The terms of spin 1 of g¹⁴ with Coulomb repulsion on a sphere: a test of Hund's first rule by pair counting

14 electrons occupy the 18 states of one l = 4 shell, without spin–orbit coupling. With n_λ the number of pairs of orbital angular momentum λ,
H = 100 n₀ + 17 n₁ + 20 n₂ − 7 n₃ − n₄ − 17 n₅ − 6 n₆ − 18 n₇ + 20 n₈,
scaled and rounded from Coulomb repulsion on a sphere's surface, less its monopole part. Bound E, the lowest of the 50 terms of spin 1, and compare it with the term that Hund's rules pick.

Bounds are rounded outwards (lower ones down, upper ones up), the certificate's collected terms down, and the distance to Hund's term up. Gaps and percentages come from the printed numbers.

Hund's term ⁵N occurs once and contains the determinant with m = 4, …, −4 up and m = 4, 3, 2, 1, 0 down. That has n₀ = 5/9, n₁ = 5, n₂ = 25/9, n₃ ≈ 12.17, n₄ = 5, n₅ ≈ 20.02, n₆ = 65/9, n₇ ≈ 28.81 and n₈ = 85/9, so, from the unrounded numbers, E(⁵N) ≈ −607.43. Likewise m = 4, 3, 2, 1, 0, −1, −2, −3 up and m = 4, 3, 2, 1, 0, −1 down is a ³R state with n₀ = 5/9, n₁ = 5, n₂ = 25/9, n₃ = 35/3, n₄ = 5, n₅ = 742/39, n₆ = 337/45, n₇ = 368/13 and n₈ = 503/45, so E ≤ −544.9.

Minimizing ⟨H⟩ over mean n_λ ≥ 0, under conditions that every state obeys, bounds E from below. Of the 91 pairs, spin 1 makes Y = n₁ + n₃ + n₅ + n₇ = S(S + 1)/2 + 3·14·12/8 = 64 triplets. So E ≥ −1314.0, at n₆ = 27 and n₇ = 64. The squares of the charge and spin multipoles of rank k ≤ 8 can't be negative: G_k = 14 + 2 Σ R_k n_λ ≥ 0 and G′_k = 42 + 2 (Σ_(λ odd) − 3 Σ_(λ even)) R_k n_λ ≥ 0, with the 6j symbol R_k = 9(−1)^λ{4 4 λ; 4 4 k}. The four holes form pairs too. In a channel of w = 2λ + 1 (singlet) or 3(2λ + 1) (triplet) states, reordering the operators counts h_λ = n_λ + w(1 − 2·14/18) ≥ 0 of them, so n₀ ≥ 5/9, n₁ ≥ 5, n₂ ≥ 25/9, n₃ ≥ 35/3, n₄ ≥ 5, n₅ ≥ 55/3, n₆ ≥ 65/9, n₇ ≥ 25 and n₈ ≥ 85/9. With v particles unpaired (the seniority), the quasi-spin Casimir gives n₀ = (14 − v)(6 − v)/36. The levels divide into 4 with v = 2 and 46 with v = 4, so n₀ ≤ 4/3.

Each step imposes the violated condition that raises the bound most. Only the closest runners-up are named, and bounds come from the unrounded minima.
1. G₂ = 14 + (1540 n₀ + 1309 n₁ + 883 n₂ + 334 n₃ − 230 n₄ − 665 n₅ − 791 n₆ − 392 n₇ + 784 n₈)/770 is −46.3 there. Imposing G₂ ≥ 0 gives E ≥ −868.2, at n₃ ≈ 28.26, n₄ = 27 and n₇ ≈ 35.74. In its place, n₈ ≥ 85/9 would give −1068.5, n₁ ≥ 5 would give −1139.0 and n₃ ≥ 35/3 would give −1185.7.
2. G₄ = 14 + (2002 n₀ + 1001 n₁ − 299 n₂ − 949 n₃ − 467 n₄ + 581 n₅ + 721 n₆ − 784 n₇ + 196 n₈)/1001 is −53.4 there. Imposing G₄ ≥ 0 gives E ≥ −673.8, at n₁ ≈ 3.11, n₃ ≈ 47.04, n₅ = 997/72 and n₆ = 27. In its place, n₅ ≥ 55/3 would give −774.0, G′₇ (which was −51) would give −791.6 and n₈ ≥ 85/9 would give −814.9.
3. Imposing n₀ ≥ 5/9 gives E ≥ −639.0, at n₀ = 5/9, n₁ ≈ 2.33, n₃ ≈ 47.29, n₅ ≈ 14.38 and n₆ = 238/9. In its place, n₈ ≥ 85/9 would give −649.5.
4. Imposing n₈ ≥ 85/9 gives E ≥ −614.2, at n₀ = 5/9, n₃ ≈ 34.18, n₅ ≈ 19.47, n₆ = 17, n₇ ≈ 10.35 and n₈ = 85/9. In its place, G₈ (which was −13) would give −620.3.
5. Imposing n₂ ≥ 25/9 gives E ≥ −605.4, at n₀ = 5/9, n₂ = 25/9, n₃ ≈ 28.28, n₅ ≈ 20.84, n₆ = 128/9, n₇ ≈ 14.88 and n₈ = 85/9. In its place, G′₁ (which was −54) would give −608.2.
6. Imposing n₄ ≥ 5 gives E ≥ −602.0, at n₀ = 5/9, n₂ = 25/9, n₃ ≈ 25.95, n₄ = 5, n₅ ≈ 24.91, n₆ = 83/9, n₇ ≈ 13.14 and n₈ = 85/9. In its place, n₁ ≥ 5 would give −602.1.
7. Imposing n₁ ≥ 5 gives E ≥ −598.7, at n₀ = 5/9, n₁ = 5, n₂ = 25/9, n₃ ≈ 11.10, n₄ = 5, n₅ ≈ 16.57, n₆ = 83/9, n₇ ≈ 31.33 and n₈ = 85/9. In its place, G₇ (which was −17) would give −599.5.
8. Imposing n₃ ≥ 35/3 gives E ≥ −592.4, at n₀ = 5/9, n₁ = 5, n₂ = 25/9, n₃ = 35/3, n₄ = 5, n₅ = 649/39, n₆ = 83/9, n₇ = 399/13 and n₈ = 85/9. In its place, G₃ (which was −4.5) would give −597.1.
9. G₃ = 14 − (770 n₀ + 539 n₁ + 167 n₂ − 191 n₃ − 365 n₄ − 245 n₅ + 119 n₆ + 392 n₇ − 196 n₈)/385 is −3.49 there. Imposing G₃ ≥ 0 gives E ≥ −589.3, at n₀ = 5/9, n₁ = 5, n₂ = 25/9, n₃ = 35/3, n₄ ≈ 5.24, n₅ ≈ 18.57, n₆ ≈ 8.98, n₇ ≈ 28.76 and n₈ = 85/9. In its place, n₅ ≥ 55/3 would give −590.1.
Now all 26 hold. For a certificate, subtract the conditions with rounded multipliers, collect terms, and give all 91 pairs the lowest coefficient:
H ≥ H − 4.2489 G₂ − 95.699 h₀ − 16.07 h₈ − 16.952 h₂ − 26.192 h₁ − 4.7 h₃ − 1.5149 G₃ + 13.128 (Y − 64)
≥ −483.065 − 1.167 n₀ − 1.167 n₁ − 1.168 n₂ − 1.167 n₃ − 1.168 n₄ − 1.167 n₅ − 1.167 n₆ − 1.167 n₇ − 1.168 n₈
≥ −483.065 − 91·1.168 ≥ −589.4. The unrounded certificate, which isn't printed, proves the stronger −589.3.

The best S = 1 vector in 62 determinants, with n_λ ≈ 0.56, 5.00, 2.98, 11.94, 5.75, 19.21, 8.23, 27.85, 9.48, gives E ≤ −576.8. Its excess of 12.6 over −589.4 comes from the certificate's terms (multiplier times value in the unrounded state), led by 4.2489·0.917 for G₂ (31%), 16.952·0.206 for h₂ (28%), 1.5149·2.12 for G₃ (25%), 4.7·0.274 for h₃ (10%) and 16.07·0.0313 for h₈ (4%). The other 2% is rounding and smaller terms. The linear program (5 ms) leaves a gap of 41% of 30.7, that vector's distance to ⁵N. For O cubic in the fermion operators, O†O + OO† ≥ 0 has no three-body part. These T1 and T2 conditions (0.1 s) raise the bound to −584.2 (gap 24%).
So 23.2 ≤ E − E(⁵N) ≤ 30.7, with the lower bound from the run with T1 and T2, whose own certificate isn't printed. The terms of spin 1 obey Hund's first rule, as is proved from step 5 on.

Lower and upper bounds on the lowest term of each spin, measured from ⁵N:
S | how many | linear program | + T1, T2 | at most
2 | 12 | −6.0 | −3.2 | 0.0
1 | 50 | 18.1 | 23.2 | 30.7
0 | 42 | 32.9 | 37.8 | 48.2
The ground state has S = 2, and a change of spin costs at least 23.2.